Ten impenetrable particles of unequal masses

Point particles of masses 1, 4, 1, 6, 4, 4, 4, 3, 3 and 6 keep that order in a hard box of length 1. H = −Σ(1/mᵢ)∂ᵢ², and ψ vanishes at every contact, so this is a billiard in a 10-simplex. Bound its ground energy E, in units of π².

Bounds are rounded outwards (lower ones down, upper ones up). Percentages come from the printed bounds.

Equal masses m are free fermions with E = 385/m, and adding mass lowers E, so 385/6 ≤ E ≤ 385.

Let s₀, …, s₁₀ be the gaps. Their product φ is positive, and its local energy Hφ/φ, whose minimum is a lower bound (Barta), is 2/(s₀s₁) + 1/(2s₁s₂) + 2/(s₂s₃) + 1/(3s₃s₄) + 1/(2s₄s₅) + 1/(2s₅s₆) + 1/(2s₆s₇) + 2/(3s₇s₈) + 2/(3s₈s₉) + 1/(3s₉s₁₀). Apply AM–GM with the weights (8, 2, 7, 2, 4, 3, 3, 4, 4, 4)/41. The resulting monomial is least at s = (8, 10, 9, 9, 6, 7, 6, 7, 8, 8, 4)/82, so π²E ≥ 8×41³/(4⁴·6¹²·7²¹·8³⁴·9¹⁸·10¹⁰·12¹⁶·16⁴·24⁴)^(1/41), or E ≥ 87.65.

Dropping the kinetic energy of every (k + 1)-th particle turns it into a wall that may stand anywhere. A block between walls costs e/length², and by Hölder the blocks together cost at least (Σ∛e)³. Unequal blocks are triangles and tetrahedra, certified by finite elements. Their e and all cube roots are rounded down.

k | frozen particles | blocks' masses and e | cost
1 | 1, 3, 5, 7, 9 | (4) 1/4; (6) 1/6; (4) 1/4; (3) 1/3; (6) 1/6 | (0.629 + 0.550 + 0.629 + 0.693 + 0.550)³ ≥ 28.40
1 | 2, 4, 6, 8, 10 | (1) 1; (1) 1; (4) 1/4; (4) 1/4; (3) 1/3 | (1 + 1 + 0.629 + 0.629 + 0.693)³ ≥ 61.67
2 | 1, 4, 7, 10 | (4, 1) 2.812; (4, 4) 5/4; (3, 3) 5/3 | (1.411 + 1.077 + 1.185)³ ≥ 49.55
2 | 2, 5, 8 | (1) 1; (1, 6) 2.475; (4, 4) 5/4; (3, 6) 1.214 | (1 + 1.352 + 1.077 + 1.066)³ ≥ 90.82
2 | 3, 6, 9 | (1, 4) 2.812; (6, 4) 1.031; (4, 3) 1.450; (6) 1/6 | (1.411 + 1.010 + 1.131 + 0.550)³ ≥ 69.02
3 | 1, 5, 9 | (4, 1, 6) 5.466; (4, 4, 3) 3.888; (6) 1/6 | (1.761 + 1.572 + 0.550)³ ≥ 58.54
3 | 2, 6, 10 | (1) 1; (1, 6, 4) 5.857; (4, 3, 3) 4.237 | (1 + 1.802 + 1.618)³ ≥ 86.35
3 | 3, 7 | (1, 4) 2.812; (6, 4, 4) 3.062; (3, 3, 6) 3.752 | (1.411 + 1.452 + 1.553)³ ≥ 86.11
3 | 4, 8 | (1, 4, 1) 10.34; (4, 4, 4) 7/2; (3, 6) 1.214 | (2.178 + 1.518 + 1.066)³ ≥ 107.9

Each particle moves in k of its k + 1 rows, so E ≥ 28.40 + 61.67 ≥ 90.07, E ≥ (49.55 + 90.82 + 69.02)/2 ≥ 104.6 and E ≥ (58.54 + 86.35 + 86.11 + 107.9)/3 ≥ 112.9. From above, try Πsᵃ, with a power a for each gap.

gap | adjacent Σ1/m | a | Σ(1/m)/(2a − 1) | mean s
s₀ | 1 | 7/4 | 2/5 | 4.5/43 = 0.105
s₁ | 1 + 1/4 = 5/4 | 7/4 | 1/2 | 4.5/43 = 0.105
s₂ | 1/4 + 1 = 5/4 | 7/4 | 1/2 | 4.5/43 = 0.105
s₃ | 1 + 1/6 = 7/6 | 7/4 | 7/15 | 4.5/43 = 0.105
s₄ | 1/6 + 1/4 = 5/12 | 5/4 | 5/18 | 3.5/43 = 0.081
s₅ | 1/4 + 1/4 = 1/2 | 5/4 | 1/3 | 3.5/43 = 0.081
s₆ | 1/4 + 1/4 = 1/2 | 5/4 | 1/3 | 3.5/43 = 0.081
s₇ | 1/4 + 1/3 = 7/12 | 3/2 | 7/24 | 4/43 = 0.093
s₈ | 1/3 + 1/3 = 2/3 | 3/2 | 1/3 | 4/43 = 0.093
s₉ | 1/3 + 1/6 = 1/2 | 5/4 | 1/3 | 3.5/43 = 0.081
s₁₀ | 1/6 | 1 | 1/6 | 3/43 = 0.070

With Σ(2a + 1) = 43 and the fourth column's sum, Dirichlet's integral gives π²E ≤ 42×41×(1417/360)/4. A polynomial factor improves on it:

degree | terms | E ≤ | excess over 112.9 | time
0 | 1 | 171.7 | 52% | 9 ms
1 | 11 | 169.2 | 50% | 9 ms
2 | 66 | 155.3 | 38% | 20 ms
3 | 286 | 151.4 | 34% | 0.2 s

So 112.9 ≤ E ≤ 151.4, where the lower bound is that of k = 3. The last trial state has the mean gaps (0.104, 0.111, 0.112, 0.110, 0.079, 0.082, 0.082, 0.087, 0.091, 0.082, 0.060).